A ring of 15 squares around 2/5 of a flux quantum

· A B · ·
C D E F G
H ○ ○ I J
K L M N ·
O · · · ·

A flux f = 2/5 threads the hole ○, and the lettered unit squares are field-free, with Neumann walls. Bound the lowest eigenvalue λ₁ of the continuum magnetic Laplacian.

Bounds, including those on the difference between two levels, are rounded outwards (lower ones down, upper ones up). Gaps and that difference come from the printed bounds.

For an upper bound, let ψ have constant modulus, and let its phase change only across the strips from the hole to the outside: H, L and M of length 1; AD, BE and IJ of length 2. They add like resistors, to Σ1/length = 9/2, so λ₁ ≤ (4π/5)²/(15×9/2) ≤ 0.0936.

From below, split ψ into its means on the squares and a remainder, which costs at least π². That gives 1/λ₁ ≤ 1/a + 1/π², where a is the lowest level of the squares' graph Laplacian, with the phase 4π/5 on KL. Less 0.042, that matrix has these Gaussian pivots:

square | neighbours | diagonal | pivot
A | B D | 1.958 | 1.958
B | A E | 1.958 | 1.447
C | D H | 1.958 | 1.958
D | A C E | 2.958 | 1.756
E | B D F | 2.958 | 1.225
F | E G I | 2.958 | 2.142
G | F J | 1.958 | 1.491
H | C K | 1.958 | 1.109
I | F J N | 2.958 | 2.310
J | G I | 1.958 | 0.511
K | H L O | 2.958 | 1.970
L | K M | 1.958 | 1.450
M | L N | 1.958 | 1.269
N | I M | 1.958 | 0.151
O | K | 0.958 | 0.0016

All 15 are positive, so a > 0.042 and λ₁ ≥ 0.0418. On Crouzeix–Raviart triangles of diameter h:

h | edges | Liu's bound | linear Ritz | gap/Ritz | time
1 | 103 | 0.0473 | 0.0607 | 22% | 20 ms
1/2 | 386 | 0.0506 | 0.0561 | 9.8% | 30 ms
1/4 | 1492 | 0.0521 | 0.0543 | 4.1% | 60 ms
1/8 | 5864 | 0.05277 | 0.05363 | 1.6% | 0.3 s

Given Liu's bound on a higher level, Lehmann–Goerisch with quartic elements encloses two.

f | graph bound | given | λ₁ | λ₂ | strips' bound
1/10 | 0.00275 | λ₃ ≥ 0.383 | 0.003494 to 0.003496 | 0.2531 to 0.2532 | 2π²/3375 ≤ 0.00585
1/5 | 0.0108 | λ₃ ≥ 0.425 | 0.01389 to 0.01390 | 0.2105 to 0.2106 | 8π²/3375 ≤ 0.0234
3/10 | 0.0242 | λ₃ ≥ 0.464 | 0.03084 to 0.03085 | 0.1671 to 0.1672 | 2π²/375 ≤ 0.0527
2/5 | 0.0418 | λ₃ ≥ 0.492 | 0.05318 to 0.05320 | 0.1281 to 0.1282 | 32π²/3375 ≤ 0.0936
9/20 | 0.0508 | λ₃ ≥ 0.499 | 0.06464 to 0.06465 | 0.1124 to 0.1125 | 3π²/250 ≤ 0.119
1/2 | 0.0556 | λ₃ ≥ 0.502 | 0.07075 to 0.07076 | 0.1049 to 0.1050 | 2π²/135 ≤ 0.147

At f = 1/2 they avoid crossing by 0.0341 to 0.0343, and the lower quartic state has these probabilities, in percent and uncertified:

   · 10.4 11.2    ·    ·
 5.9  8.9 10.7 11.0 11.3
 2.6    ○    ○  8.8 10.4
 0.5  0.2  2.2  5.6    ·
 0.3    ·    ·    ·    ·